Enclosing the natural occupation numbers of oxamide

Oxamide, C₂H₄N₂O₂, is the planar all-trans zigzag NH₂–C(O)–C(O)–NH₂, numbered 1 to 4 in that order, with O5 on C2 and O6 on C3. Its chain bonds lie in the yz plane at ±30° to +y, with the even atoms towards +z, and all its angles are 120°. Its bonds, and their symmetric copies, are N1–C2 = 1.35, C2–C3 = 1.52, C2–O5 = 1.23 and N–H = 1.01 Å. Ĥ is the Coulomb Hamiltonian of 8 π electrons (38 more are frozen) in 6 orbitals: π₁² π₂² π₃² π₄² of Hartree–Fock (RHF) in cc-pVDZ, and the 2 virtual π combinations closest to the STO-3G space. Its rounded integrals define a finite-basis problem, not the continuum one. Energies are in mEh, with totals counted from E(RHF) = −336.749 Eh. The Fock levels are π₁ −614 (23% each on C2 and C3), π₂ −546 (18% each on O5 and O6), π₃ −424 (28% each on N1 and N4), π₄ −412 (31% each on N1 and N4), π₅ 181 (27% each on C2 and C3) and π₆ 363 (35% each on C2 and C3). Percentages are uncertified weights of orbitals on atoms and, below, of vectors in excitations i → a of the RHF determinant (only the largest are listed).

ψ is the lowest of 57 ¹Ag states (in C₂h), and n₁ ≥ … ≥ n₆ are the eigenvalues of its spin-summed one-electron density matrix. Given sharp floors L under its energy and β under the next level, bound them from the energies E and occupations of trial states φ: the normalized Møller–Plesset wavefunctions through a given order. Bounds are rounded outwards. Widths are taken from the printed bounds; other table entries, intermediate steps and diagnostics use unrounded values.

As an exception, sums of occupations come from their rounded bounds. The margin (±) from Weyl's inequality is rounded up.

The second ¹Ag level (84% π₄ → π₅), rounded down, is β = 311. A verified Cholesky factorization of Ĥ − β plus a rank-one term proves that only ψ lies below it (this step needs the whole matrix, and is not timed below). A converged Temple bound gives L ≈ −44.984. By Eckart, the angle between φ and ψ has sin²θ ≤ (E − L)/(β − L). Half of any orbital's occupation is a probability, sin²α, and no measurement separates two states by more than their angle, so α moves by at most θ. By min–max this holds for each n_k.

Order 2 lies 1.3251 above L, so θ ≤ arcsin √(1.3251/355.984) ≈ 0.06105. Its n₅ = 0.0430 has α = 0.1471, so ψ's lies between 2 sin²(0.1471 − θ) and 2 sin²(0.1471 + θ), in [0.014, 0.086]. Its n₄ = 1.9709 has α = 1.4500, so ψ's lies between 2 sin²(1.4500 − θ) and 2 sin²(1.4500 + θ), in [1.934, 1.993]. Weyl's inequality with the trace distance gives only n₅ = 0.0430 ± 0.123, which does not even prove it positive. The last column divides by the uncertified true n₅ = 0.0579.
φ | dimension | ms to find φ | E − L | θ ≤ | true θ (uncertified) | n₄ of φ | of ψ | n₅ of φ | of ψ | width/n₅
RHF | 1 | <0.1 | 45.0 | 0.364 | 0.22 | 2 | [1.747, 2] | 0 | [0, 0.253] | 4.4
order 1 | 25 | 0.3 | 6.60 | 0.137 | 0.098 | 1.9839 | [1.899, 2] | 0.0248 | [0, 0.121] | 2.1
order 2 | 57 | 0.4 | 1.33 | 0.0611 | 0.047 | 1.9709 | [1.934, 1.993] | 0.0430 | [0.014, 0.086] | 1.2
order 3 | 57 | 0.5 | 0.302 | 0.0292 | 0.023 | 1.9644 | [1.947, 1.979] | 0.0514 | [0.034, 0.072] | 0.66
order 4 | 57 | 0.6 | 0.0737 | 0.0144 | 0.011 | 1.9612 | [1.952, 1.969] | 0.0551 | [0.046, 0.065] | 0.33
order 6 | 57 | 0.7 | 0.00460 | 0.00360 | 0.0027 | 1.9589 | [1.9568, 1.9610] | 0.0574 | [0.0550, 0.0599] | 0.085
order 8 | 57 | 0.8 | 0.000273 | 0.000876 | 0.00063 | 1.9584 | [1.9578, 1.9589] | 0.0578 | [0.0572, 0.0585] | 0.022

With order 8's θ ≤ 0.000876:
occupation | φ's natural orbital | in φ | α | in ψ
n₁ | 57% π₂ | 1.99487 | 1.52011 | [1.99468, 1.99505]
n₂ | 53% π₁ | 1.99428 | 1.51731 | [1.99409, 1.99447]
n₃ | 53% π₄ | 1.96127 | 1.43118 | [1.96078, 1.96175]
n₄ | 57% π₃ | 1.95838 | 1.42603 | [1.9578, 1.9589]
n₅ | 100% π₅ | 0.05784 | 0.17089 | [0.0572, 0.0585]
n₆ | 100% π₆ | 0.03336 | 0.12951 | [0.03291, 0.03381]

The weak occupations, from n₅ on, add up to [0.0901, 0.0924], while 8 less the others gives [0.0898, 0.0927]. Between 0.02 and 1.98, a common rule for choosing active orbitals, lie n₃ to n₆, and provably no others. Lowering L by 0.1 would widen n₅ to [0.047, 0.070], by 1 to [0.027, 0.099] and by 10 to [0, 0.219].

Varying N1–C2, with new orbitals, order 8 gives:
N1–C2 | E − L | β − L | θ ≤ | n₄ of φ | of ψ | n₅ of φ | of ψ
1.20 Å | 6.47×10⁻⁵ | 386 | 0.000410 | 1.9741 (π₃) | [1.97393, 1.97431] | 0.0429 (π₅) | [0.04264, 0.04313]
1.35 Å | 0.000273 | 356 | 0.000876 | 1.9584 (π₃) | [1.9578, 1.9589] | 0.0578 (π₅) | [0.0572, 0.0585]
1.50 Å | 0.000537 | 336 | 0.00127 | 1.9428 (π₂) | [1.9419, 1.9437] | 0.0722 (π₅) | [0.0712, 0.0732]
1.60 Å | 0.000667 | 327 | 0.00143 | 1.9341 (π₂) | [1.9330, 1.9352] | 0.0803 (π₅) | [0.0791, 0.0814]

So n₅ rises at each step from 1.20 Å to 1.60 Å.